Nucleation of superconductivity in a film in a stepped magnetic field

The linearized Ginzburg–Landau operator H = −∂²/∂x² + (−i∂/∂y − A(x))² + V(x) acts in the continuum strip, with ∂ψ/∂x = 0 at x = 0 and ∂ψ/∂x = 0 at x = 4. The field B = A′ is 1 for 0 < x < 1.5, 2 for 1.5 < x < 3 and 1 for 3 < x < 4, and A(0) = 0. V is −0.5 for 3 < x < 4, and otherwise 0. Enclose E, the bottom of the spectrum.

Bounds are rounded outwards (lower ones down, upper ones up), and the parabolas' minima are rounded down. Gaps come from the printed numbers.

Here A = x, 2x − 1.5 and x + 1.5 in turn. For ψ = e^(iky)f(x), the potential for f is (A − k)² + V, with lowest level E(k).

From above, take f = −16 + 10x − x² on 2 < x < 4, and 0 elsewhere.
x | ∫f² | ∫f′² | ∫Af² | ∫A²f²
2 to 3 | 46/5 | 76/3 | 548/15 | 30773/210
3 to 4 | 226/5 | 28/3 | 2293/10 | 40836/35
The best k is ⟨A⟩ ≈ 4.88664, with energy 0.6373 + 24.1412 − 23.8793 − 0.4154 (the last from V), so E ≤ 0.484.

A ranges from 0 to 5.5, and beyond those k the potential only rises. In between, E(k) − k² is a minimum of functions linear in k, so it's concave and lies above its chords. Fine step potentials bound E(k) at each node:
k | E(k) ≥ | parabola below E back to the last node (rounded) | its minimum
0 | 1.027 | – | –
1.4 | 0.966 | k² − 1.4436k + 1.0270 | 0.506 at 0.72
3 | 1.736 | k² − 3.9188k + 4.4923 | 0.653 at 1.96
4.5 | 0.479 | k² − 8.3380k + 17.7500 | 0.369 at 4.17
4.9 | 0.368 | k² − 9.6775k + 23.7778 | 0.364 at 4.84
5.5 | 0.676 | k² − 9.88667k + 24.80267 | 0.366 at 4.94
The weakest stretch, 4.5 to 4.9, gives E ≥ 0.364.

Finite elements at k = 4.888 give E ≤ 0.368270. Adding nodes where the bound is weakest, with each E(k) bounded to five places:
nodes | weakest k | lower | gap/max abs(B) | seconds
2 | 2.78 | −6.8 | 3.6 | 0.08
4 | 4.46 | −0.41 | 0.39 | 0.1
7 | 4.94 | 0.3664 | 9.4e-4 | 0.2
9 | 4.89 | 0.368176 | 4.7e-5 | 0.3
With 9 nodes, the parabolas stay above the unrounded upper bound outside [4.8, 4.9], so any minimizing k lies there.

At k = 4.888, ⟨x⟩ ≈ 3.43, ⟨(A − k)²⟩ ≈ 0.265 and E″ ≈ 1.6, and the regions hold 7.5e-5, 0.15545 and 0.84447 of the state (uncertified). The commutator bound H ≥ B + V ≥ 0.5 is false here, as it omits a boundary term.